Sum-rule bounds on the π polarizability of [CH₂CHCHCHCHCHO]⁻

C₆H₇O⁻ is the planar all-trans zigzag CH₂–CH–CH–CH–CH–CH–O, numbered 1 to 7 in that order. Its chain bonds lie in the yz plane at ±30° to +y, with the even atoms towards +z, and all its angles are 120°. It has C1–C2 = 1.37, C2–C3 = 1.44, C3–C4 = 1.40, C4–C5 = 1.42, C5–C6 = 1.42, C6–O7 = 1.25 and C–H = 1.09 Å. Ĥ is the Coulomb Hamiltonian of 8 π electrons (44 more are frozen) in 7 orbitals: π₁² π₂² π₃² π₄² of Hartree–Fock (RHF) in cc-pVDZ, and the 3 virtual π combinations closest to the STO-3G space. Its rounded integrals define a finite-basis problem, not the continuum one. Energies are in Eh, with totals counted from E(RHF) = −306.109 Eh. The Fock levels are π₁ −0.332 (43% on O7), π₂ −0.282 (28% each on C2 and C3), π₃ −0.192 (28% on C1), π₄ −0.055 (32% each on C3 and C5), π₅ 0.365 (31% on C4), π₆ 0.497 (29% on C2) and π₇ 0.585 (26% on C4). Percentages are uncertified weights of orbitals on atoms and, below, of vectors in excitations i → a of the RHF determinant (only the largest are listed).

ψ is the lowest of 490 ¹A′ states (in Cs). An excited state n, at ω above it, has strength s = |⟨n|Y|ψ⟩|², where Y sums the electrons' coordinates. Bound α_yy = 2Σs/ω, and likewise α_zz, in atomic units, from the sums m_k = Σsωᵏ, which are expectation values in ψ, and a sharp floor under ω. Bounds are rounded outwards. Widths are taken from the printed bounds; other table entries, intermediate steps and diagnostics use unrounded values.

Y takes ψ into 489 excited ¹A′ states, as 83% π₄ → π₅. The lowest (81% π₄ → π₅) has ω ≥ Δ = 0.221. Both ψ and Δ come from an untimed diagonalization, and are then verified. The sums are m₀ = 14.3941, m₁ = 3.45308, m₂ = 0.914472 and m₃ = 0.298346. Putting every ω at Δ gives Unsöld's α_yy ≤ 2m₀/Δ = 28.788/0.221 ≈ 131. The mean is a₁ = m₁/m₀ = 0.23990, so by convexity α_yy ≥ 28.788/0.23990 ≈ 120.0. With the variance b₁² = m₂/m₀ − a₁² ≈ 0.005981, the worst case is a 2×2 matrix with elements a₁, b₁ and a* that has one level at Δ. That needs a* = 0.221 + 0.005981/(0.23990 − 0.221) ≈ 0.5375, so α_yy ≤ 28.788/(0.23990 − 0.005981/0.5375) ≈ 125.9. From m₃ the true element is a₂ ≈ 0.6773, and 28.788/(0.23990 − 0.005981/0.6773) ≈ 124.58 is a lower bound again. In general the sums through m_2k fix k Lanczos steps, and α_yy = 2m₀/(a₁ − b₁²/(a₂ − b₂²/…)). As the derivatives of 1/ω alternate in sign, this is too low when cut off after a_k (Gauss), and too high when closed by the a* that puts a pole at Δ (Radau):
k | a_k | b_k | a* | α_yy ≥ | ≤ | width/middle
1 | 0.2399 | 0.07734 | 0.5375 | 120.0 | 125.9 | 4.8%
2 | 0.6773 | 0.2695 | 0.7404 | 124.58 | 125.41 | 0.66%
3 | 0.9240 | 0.2881 | 0.6730 | 125.21 | 125.33 | 0.096%
4 | 1.186 | 0.4426 | 0.6027 | 125.276 | 125.302 | 0.021%

The 4 steps take 1 ms. At k = 2, Gauss puts the rounded strengths 13.98 at 0.227 and 0.41 at 0.691, and Radau 13.38 at 0.221, 0.94 at 0.453 and 0.07 at 0.984. The uncertified spectrum's main lines are 13.5 at 0.222 (81% π₄ → π₅) and 0.486 at 0.453 (40% π₃ → π₆). Radau's pole at Δ gives 97% of its bound, and the real level 97% of α_yy. The upper side has 14% of the unrounded slack. The oscillator strengths sum to 2m₁ = 6.91, against 8 active electrons.

Z takes ψ into 489 excited ¹A′ states, as 21% π₁ → π₇, 19% π₂ → π₆ and 18% π₃ → π₅. The lowest (81% π₄ → π₅) has ω ≥ Δ = 0.221. Here m₀ = 1.975, so α_zz ≤ 3.951/0.221 ≈ 17.9, and then:
k | a_k | b_k | a* | α_zz ≥ | ≤ | width/middle
1 | 0.5293 | 0.1338 | 0.2791 | 7.46 | 8.50 | 13%
2 | 0.6173 | 0.2976 | 0.4830 | 7.89 | 8.10 | 2.6%
3 | 0.8214 | 0.3125 | 0.5095 | 7.995 | 8.035 | 0.50%
4 | 1.051 | 0.4758 | 0.6391 | 8.010 | 8.022 | 0.15%

By each table's last row, the difference α_yy − α_zz lies in [117.254, 117.292], and its sign is settled at k = 1. At a frequency ν < 0.221, 2/ω becomes 1/(ω − ν) + 1/(ω + ν). At k = 4, the ν² coefficient of α_yy lies in [2483.0, 2488.7], and α_yy(ν) in:
ν | k = 1 | k = 2 | k = 4
0.066 | [129.8, 138.0] | [136.0, 137.4] | [137.134, 137.193]
0.13 | [169, 192] | [185.1, 189.9] | [188.98, 189.36]
0.2 | [393, 683] | [559, 675] | [646, 669]

Changing C3–C4 from 1.40 Å, with new orbitals:
C3–C4 | Δ | m₀ | a₁ | b₁ | α_yy at k = 1 | at k = 4
1.20 Å | 0.250 | 12.19 | 0.2756 | 0.0809 | [88.4, 92.9] | [92.269, 92.292]
1.50 Å | 0.206 | 15.32 | 0.2269 | 0.0805 | [135.0, 143.0] | [142.173, 142.213]
1.70 Å | 0.182 | 16.00 | 0.2150 | 0.0907 | [148, 164] | [161.74, 161.86]

So α_yy rises at each step from 1.20 Å to 1.70 Å.